Proving the ground-state spin of a seven-site cluster with 11 bonds as a hopping varies

The seven sites have one orbital each, and the 11 bonds are 1–2–…–7, 1–5, 1–6, 2–6, 3–6 and 4–6. The Hamiltonian is H = −t Σ hᵢⱼ + U Σ nᵢ↑nᵢ↓, where hᵢⱼ = Σσ (c†ᵢσ cⱼσ + h.c.) hops along a bond. Here t = 1 and U = 6, so energies are in units of t.

Let H(λ) be this Hamiltonian with the hopping on 1–2 multiplied by λ. E(S) is the finite model's lowest energy with five electrons and total spin S. Which spin is lowest at each point of 0.2 ≤ λ ≤ 0.6?

Lower bounds are rounded down, intervals where the spin is proved are rounded inwards, and those that contain a crossing outwards. Percentages come from the printed intervals.

Values on a grid prove nothing in between, but each E is a minimum of functions linear in λ, and so is concave. It therefore lies above the chord through any two lower bounds, between their points, and below the straight line ⟨H(λ)⟩ of any one trial state, whose slope is that state's hopping energy on the scaled bonds per unit λ. The lower bounds below come from verified Cholesky factorizations (the numbers of multiplets are 490 for S = 1/2 and 224 for S = 3/2; 0.2 s in all), and the lines from the lowest state at each point, rounded upwards.

λ | E(1/2) ≥ | line above E(1/2) | E(3/2) ≥ | line above E(3/2) | other spins ≥
0.2 | −6.3370 | −6.4217 + 0.424λ | −6.2066 | −6.1252 − 0.4062λ | −3.6259
0.36 | −6.2775 | −6.3912 + 0.3162λ | −6.2773 | −6.1052 − 0.4779λ | −3.5862
0.4 | −6.2654 | −6.3795 + 0.2855λ | −6.2968 | −6.0984 − 0.4957λ | −3.5769
0.6 | −6.3498 | −6.0162 − 0.5558λ | −6.4048 | −6.0548 − 0.583λ | −3.5336

The lines above E(3/2) from λ = 0.4 and 0.6 meet at λ ≈ 0.49943, at a height of −6.3460. The nearest rival chord, under E(1/2), is at −6.3074 there and clears both ends too, so S = 3/2 on that whole interval. Between λ = 0.2 and 0.36, the chord under E(3/2) minus the line −6.4217 + 0.424λ above E(1/2) goes from 0.1303 to −0.00824, which gives S = 1/2 from 0.2 up to 0.350. The points were chosen one at a time, each near the middle of a long stretch that was still open. Using every interval's chords and the lines from its two ends, they decide this much:

point added | proved | share of the range left open
0.2 and 0.6 | S = 1/2 on (0.2, 0.341); S = 3/2 on (0.501, 0.6) | 40%
0.4 | S = 1/2 on (0.2, 0.357); S = 3/2 on (0.364, 0.6) | 1.8%
0.36 | S = 1/2 on (0.2, 0.36008); S = 3/2 on (0.36033, 0.6) | 0.063%

The doublet and the quartet cross somewhere in 0.36008 ≤ λ ≤ 0.36033. At λ = 0.36 their lines' slopes are 0.3162 and −0.4779, so raising λ favours the quartet.